Cutting [6]dendralene into fragments: lower bounds in the Hubbard model

The molecule is C₁₂H₁₄, with the SMILES C=CC(=C)C(=C)C(=C)C(=C)C=C. Its 12 carbons, numbered in that order, have one π orbital each, and the 11 bonds are 1–2–3–4, 5–6, 7–8, 9–10, 11–12, 3–5, 5–7, 7–9 and 9–11. The Hamiltonian is H = −t Σ hᵢⱼ + U Σ nᵢ↑nᵢ↓, where hᵢⱼ = Σσ (c†ᵢσ cⱼσ + h.c.) hops along a bond. Here t = 1 and U = 6, so energies are in units of t.

We bound E₀, the lowest energy of this finite lattice model with 12 π electrons, using interacting pieces of at most six atoms.

Bounds are rounded outwards (lower ones down, upper ones up). Gaps and percentages come from the printed numbers.

From above, the best determinant found, which breaks spin symmetry with |n↑ − n↓| up to 0.95, gives −3.538 and a Lanczos vector of spin 0 over 853,776 determinants gives E₀ ≤ −4.724, with a hopping energy of −8.62. For a lower bound, put xᵢ = nᵢ − 1 and qᵢ = xᵢ²/2. Since Σxᵢ = 0, the on-site terms equal 6Σqᵢ. If H is cut into pieces, E₀ is at least the sum of their lowest eigenvalues, each taken over all electron numbers N and spins S (Anderson's bound).

Start with the bonds. Each term is shared equally among those of the 11 pieces that contain it. Like pieces share a row.

piece | how many | N, S | energy ≥
−h₁₂ + 6q₁ + 3q₂ | 2 | 2, 0 | −0.76040
−h₂₃ + 3q₂ + 2q₃ | 2 | 2, 0 | −1.10850
−h₃₄ + 2q₃ + 6q₄ | 4 | 2, 0 | −0.82843
−h₃₅ + 2(q₃ + q₅) | 3 | 2, 0 | −1.23607

So E₀ ≥ −2×0.76040 − 2×1.10850 − 4×0.82843 − 3×1.23607 = −10.75973. The pieces' ground states disagree: ⟨q₃⟩ is 0.073 in {3, 4} but 0.138 in {3, 5} (the symmetry-averaged trial state has 0.072). Moving a little of a term to the piece where it contributes the higher energy raises the sum.

The next table tunes the shares, then adds a free-electron piece that spans the whole graph (its minimum is −Σ|one-electron levels|), and then lets overlapping pieces trade terms Sᵢ·Sⱼ, xᵢxⱼ and longer hops that cancel in the sum. A piece that lies inside a larger one is dropped.

pieces | how many | atoms in each | equal | tuned | free piece | trades | gap/hopping energy | seconds
bonds | 11 | 2 | −10.760 | −10.426 | −9.295 | −9.295 | 53% | 0.2
stars (an atom and its neighbours) | 6 | 3–4 | −6.143 | −4.989 | −4.989 | −4.976 | 2.9% | 0.3
connected triples | 14 | 3 | −7.130 | −6.082 | −6.082 | −6.032 | 15% | 0.5
connected sets of four | 20 | 4 | −6.974 | −4.989 | −4.989 | −4.936 | 2.5% | 3.8
bonds with all their neighbours | 5 | 5–6 | −5.750 | −4.810 | −4.810 | −4.794 | 0.81% | 6.6

For the bonds with all their neighbours, the three steps remove 92%, 0% and 2% of the equal shares' gap.

Here is a whole certificate on the bonds with all their neighbours, with the shares from the column “trades” rounded. One piece is left with no terms. Copies are images under the symmetry (1↔12, 2↔11, 3↔9, 4↔10, 5↔7, 6↔8). A piece's slack is its mean in the symmetry-averaged trial state less its bound.

piece | copies | N, S | energy ≥ | slack
−h₁₂ − 0.8h₂₃ − 0.49h₃₄ − 0.43h₃₅ + 6q₁ + 5.9q₂ + 4.18q₃ + 3.45q₄ + 0.06q₅ + 0.03x₂x₃ + 0.1x₂x₄ − 0.27x₂x₅ + 0.54x₃x₄ − 0.81x₃x₅ − 0.77x₄x₅ − 0.29(S₂·S₃ + S₃·S₅) − 0.2S₂·S₄ − 0.15S₂·S₅ − 0.33S₃·S₄ + 0.03S₄·S₅ | 2 | 5, 1/2 | −0.905 | 0.010
−0.2h₂₃ − 0.51h₃₄ − 0.38h₃₅ − 0.54h₅₆ − 0.35h₅₇ + 0.1q₂ + 1.8q₃ + 2.55q₄ + 3.28q₅ + 3.06q₆ − 0.02q₇ − 0.03x₂x₃ − 0.1x₂x₄ + 0.27x₂x₅ − 0.54x₃x₄ + 0.68x₃x₅ + 0.2x₃x₆ − 0.22x₃x₇ + 0.77x₄x₅ − 0.01x₅x₆ − 0.42x₅x₇ − 0.59x₆x₇ + 0.29S₂·S₃ + 0.2S₂·S₄ + 0.15S₂·S₅ + 0.33S₃·S₄ + 0.26S₃·S₅ − 0.05(S₃·S₆ + S₅·S₇) − 0.02S₃·S₇ − 0.03S₄·S₅ + 0.04S₅·S₆ − 0.09S₆·S₇ | 2 | 6, 1 | −1.183 | 0.022
−0.19(h₃₅ + h₇₉) − 0.46(h₅₆ + h₇₈) − 0.3h₅₇ + 0.02(q₃ + q₉) + 2.68(q₅ + q₇) + 2.94(q₆ + q₈) + 0.13(x₃x₅ + x₇x₉) − 0.2(x₃x₆ + x₈x₉) + 0.22(x₃x₇ + x₅x₉) + 0.01(x₅x₆ + x₇x₈) + 0.84x₅x₇ + 0.59(x₅x₈ + x₆x₇) + 0.03(S₃·S₅ + S₇·S₉) + 0.05(S₃·S₆ + S₈·S₉) + 0.02(S₃·S₇ + S₅·S₉) − 0.04(S₅·S₆ + S₇·S₈) + 0.1S₅·S₇ + 0.09(S₅·S₈ + S₆·S₇) | 1 | 6, 1 | −0.631 | 0.018

So E₀ ≥ −2×0.905 − 2×1.183 − 0.631 = −4.807. The slacks of all copies add up to 0.082, which is this certificate's gap up to rounding, and 54% of that lies in the piece on {2, 3, 4, 5, 6, 7} and its image. The best entry in the table of all the cuts gives −4.794 ≤ E₀ ≤ −4.724.